Is there a gap in a qutrit chain with the moves 10 ↔ 20 and 12 ↔ 22?

Each site of an infinite chain has the states |0⟩, |1⟩, |2⟩, and H = Σhᵢ, where hᵢ acts on 2 consecutive sites as P₁ + P₂, with orthogonal projectors on
P₁: |10⟩ + 2|20⟩
P₂: 3|12⟩ − |22⟩
Bound Δ, the infimum of the positive spectrum over all finite defects and domain walls between zero-energy states.

All bounds are rounded outwards (lower ones down, upper ones up). The percentage width comes from the printed bounds.

The moves conserve the count N(1) + N(2). Up to period 3, the repeating patterns on which no term acts are 0 and 1.

Upper bounds. H maps a finite defect in such patterns only to other shapes and positions of it, and any positive level among these is at least Δ. A search of hundreds of defects for low levels gave these examples:
- …000 1 000… and …000 2 000… form a closed class, which stays in place. On it 5H = [[1,2], [2,4]]. Here there is 1 zero mode, and the next level is 1.
- …000 11 000…, …000 12 000…, …000 22 000… and …000 21 000… form a closed class, which stays in place. On it 10H = [[2,4,0,0], [4,17,−3,0], [0,−3,9,4], [0,0,4,2]]. Here there is 1 zero mode, and the next level is (5 − 2√5)/5 ≤ 0.1056.
- …000 1111 000… belongs to a closed class of 16 shapes, which stays in place. Here there is 1 zero mode, and the next level is at most 0.096255.

On 3 sites, h₁+h₂ splits the strings on which it acts into connected classes:
010 020 (and 5 more with this spectrum): [[1,2], [2,4]]/5, eigenvalues 0, 1
110 120 210 220: [[2,4,0,0], [4,17,0,−3], [0,0,2,4], [0,−3,4,9]]/10, characteristic polynomial x(x − 1)(5x² − 10x + 1), eigenvalues 0, (5 − 2√5)/5, 1, (5 + 2√5)/5
112 122 212 222: [[9,−3,0,0], [−3,10,0,−3], [0,0,9,−3], [0,−3,−3,2]]/10, characteristic polynomial x(x − 1)(10x² − 20x + 9), eigenvalues 0, (10 − √10)/10, 1, (10 + √10)/10

A short certificate, checked exactly, is M = {h₁,h₂} + ΣᵢΣ_P aᵢ(P) Pᵢ ≥ 0, where h = ΣP:
projector | a₁, a₂ | 1 − Σa
P₁ | 0.001, 0.957 | 0.042
P₂ | 0.838, 0.12 | 0.042
The anticommutators have total weight 1 at distance 1, as in H², and farther terms commute and have products ≥ 0. So the translates of M add up to at most H² − 0.042H, and Δ ≥ 0.042. On each class of connected states on which a term acts, M is
010 020: [[957,1914], [1914,3828]]/5000, eigenvalues 0, 0.957
012 022: [[27,−9], [−9,3]]/250, eigenvalues 0, 3/25
100 200 (and 2 more with this spectrum): [[1,2], [2,4]]/5000, eigenvalues 0, 1/1000
110 120 210 220: [[957,3714,0,−600], [3714,14799,−600,−3657], [0,−600,957,2114], [−600,−3657,2114,5047]]/5000, eigenvalues 0, 0.000116, 0.957, 3.39
112 122 212 222: [[540,−1530,0,450], [−1530,4731,450,−1557], [0,450,540,−330], [450,−1557,−330,579]]/5000, eigenvalues 0, 0.000435, 3/25, 1.16
121 221: [[3771,−1257], [−1257,419]]/5000, eigenvalues 0, 419/500

Lower bounds. Let εₘ be the least nonzero level of m consecutive terms with open ends. Terms more than 1 apart commute, so their products are ≥ 0, and ‖h‖ ≤ 1. Squaring the block and adding its translates, as Knabe did, then gives Δ ≥ (mεₘ − 1)/(m − 1), which no length below makes positive. Gosset and Mozgunov's weights j(m + 1 − j) on the terms give (75/77)(ε₈ − 1/15) at m = 8. More flexibly, a semidefinite program makes Σᵢⱼhᵢhⱼ/(m − |i − j|) − γΣhᵢ/m + Y⊗1 − 1⊗Y ≥ 0 on the block, where Y acts on the excited states of m − 1 terms, within each class of strings that they connect. Over all translates Y cancels and only distant products are missing, so H² ≥ γH and Δ ≥ γ.
m | largest matrix | εₘ ≥ | in the class of | Gosset–Mozgunov | unknowns in Y | γ | seconds
2 | 4 | 0.1055 | 110 | none | 2 | 0.0438 | 0.02
3 | 8 | 0.0967 | 1110 | none | 18 | 0.0948 | 0.05
4 | 16 | 0.0962 | 11110 | none | 116 | 0.09614 | 0.2
5 | 32 | 0.0962 | 111110 | none | 660 | 0.096201 | 0.5
6 | 64 | 0.0962 | 1111110 | none | 3542 | 0.096206 | 8
7 | 128 | 0.0962 | 11111110 | 0.0128 | – | not run | 0.3
8 | 256 | 0.0962 | 111111110 | 0.0287 | – | not run | 0.9

What mattered at m = 5. Each version of that inequality is limited by a worst block state (uncertified), whose products at distance 0, 1, … add up to about the best γ, in units of its energy. With Y = 0 it has ≈0, <1, 2, 51, 47% of its energy on successive terms, whereas Y forces equal shares.
version | % of its energy in the leading parts of h | products by distance | γ
Y = 0 | P₂: 53, P₁: 47 | 1.000, −1.149, 0.026, 0.001, ≈0 | none
no products beyond distance 1 | P₂: 56, P₁: 44 | 1.0000, −0.9487 | 0.0513
full | P₂: 54, P₁: 46 | 1.0000, −0.9258, 0.0215, 0.0005, ≈0 | 0.096201

So 0.096206 ≤ Δ ≤ 0.096255, a width of 0.051% of the upper bound.